The low levels of He₄H⁸⁺ as a square pyramid

Nuclei 1–4 (charge 2) are at height z = 0, 0.84 from the z axis, at azimuths 0°, 90°, 180° and 270°; nucleus 5 (charge 1) is at (0,0,1.2). They are held fixed. An electron in ℝ³, at distances r₁, …, r₅ from them, has H = −½Δ − 2/r₁ − 2/r₂ − 2/r₃ − 2/r₄ − 1/r₅ in atomic units. Which levels lie below −3.51125, and in what order?

Bounds are rounded outwards (lower ones down, upper ones up). Gaps come from the printed bounds.

The point group C₄v makes the sites within {1–4} equivalent. Its 5 symmetry sectors are named here by a function that belongs to each, about the centroid, (s) being the invariant one and φ the azimuth; (x,y) is 2-fold. The second level of (s) is called 2(s). One s orbital on each of the 5 sites spans 2×(s), (x,y) and (x²−y²), and the 15 p orbitals span 3×(s), 4×(x,y), (xy), 2×(x²−y²) and (sin 4φ).

The table gives the distances Rᵢⱼ and, from their unrounded values, the potential of the other charges Zⱼ and ⟨H⟩ (rounded up) in each nucleus's own 1s orbital.
site | to 1 | to 2 | to 3 | to 4 | to 5 | Σ Zⱼ/Rᵢⱼ | 1s energy
1 | 0 | 1.19 | 1.68 | 1.19 | 1.46 | 5.24 | −7.12
5 | 1.46 | 1.46 | 1.46 | 1.46 | 0 | 5.46 | −5.24

By Birman–Schwinger, the levels below −(2.65)²/2 are as many as the eigenvalues above 2.65 of Σ ZᵢPᵢₙ/n, where Zᵢ is site i's charge and Pᵢₙ projects on its shell n of Sturmians (hydrogen orbitals with exponent 2.65) in the inner product of −½Δ + 3.51125. Past shell N, replacing 1/n by 0 can only lower that count, and by 1/(N+1) only raise it. The larger count is finite once 9/(N+1) < 2.65, from N = 3 on. Interval arithmetic gives these numbers of levels in each sector, and of states in all:
N | (s) | (x,y) | (xy) | (x²−y²) | others | states | time
2 | ≥1 | ≥0 | ≥0 | ≥0 | ≥0 | ≥1 | 10 ms
3 | 2–5 | 1–4 | 0–1 | 0–2 | 0 | 4–16 | 40 ms
4 | 3–4 | 1–3 | 0–1 | 1 | 0 | 6–12 | 50 ms
6 | 4 | 2 | 1 | 1 | 0 | 10 | 70 ms
So exactly 10 states, not counting spin, lie below −3.51125.

Moving the exponent from 2.65 until a count changes encloses each level E.
level | N=4 (0.2 s) | N=8 (0.4 s) | N=13 (4.0 s) | functions | last gap/(−E)
1(s) | [−8.49, −8.11] | [−8.367, −8.316] | [−8.353, −8.340] | 607 | 0.2%
2(s) | [−5.48, −5.17] | [−5.422, −5.405] | [−5.4174, −5.4136] | 607 | 0.07%
3(s) | [−4.31, −3.75] | [−4.205, −4.191] | [−4.2016, −4.1995] | 607 | 0.05%
4(s) | [−4.13, −3.26] | [−3.950, −3.907] | [−3.937, −3.925] | 607 | 0.3%
1(x,y) | [−7.02, −6.13] | [−6.761, −6.669] | [−6.735, −6.709] | 1022 | 0.4%
2(x,y) | [−3.84, −3.12] | [−3.728, −3.712] | [−3.7236, −3.7208] | 1022 | 0.08%
1(xy) | [−4.07, −3.23] | [−3.974, −3.961] | [−3.9712, −3.9689] | 464 | 0.06%
1(x²−y²) | [−5.83, −3.84] | [−5.31, −5.14] | [−5.259, −5.211] | 555 | 0.9%
Of 21 pairs of levels in different sectors, these columns order 11, 21 and 21. N = 13 proves 1(s) < 1(x,y) < 2(s) < 1(x²−y²) < 3(s) < 1(xy) < 4(s) < 2(x,y).

The first excitation, to 1(x,y), costs between 1.60 and 1.65.

With all lengths times 2, N = 13 gives 1(s) in [−4.955, −4.904], 1(x,y) in [−4.669, −4.592], 2(s) in [−3.505, −3.483], 1(x²−y²) in [−4.45, −4.34], 3(s) in [−3.254, −3.224], 1(xy) in [−2.9794, −2.9748], 4(s) in [−2.8182, −2.8101] and 2(x,y) in [−2.80, −2.78]. So on the way 2(s) crosses 1(x²−y²).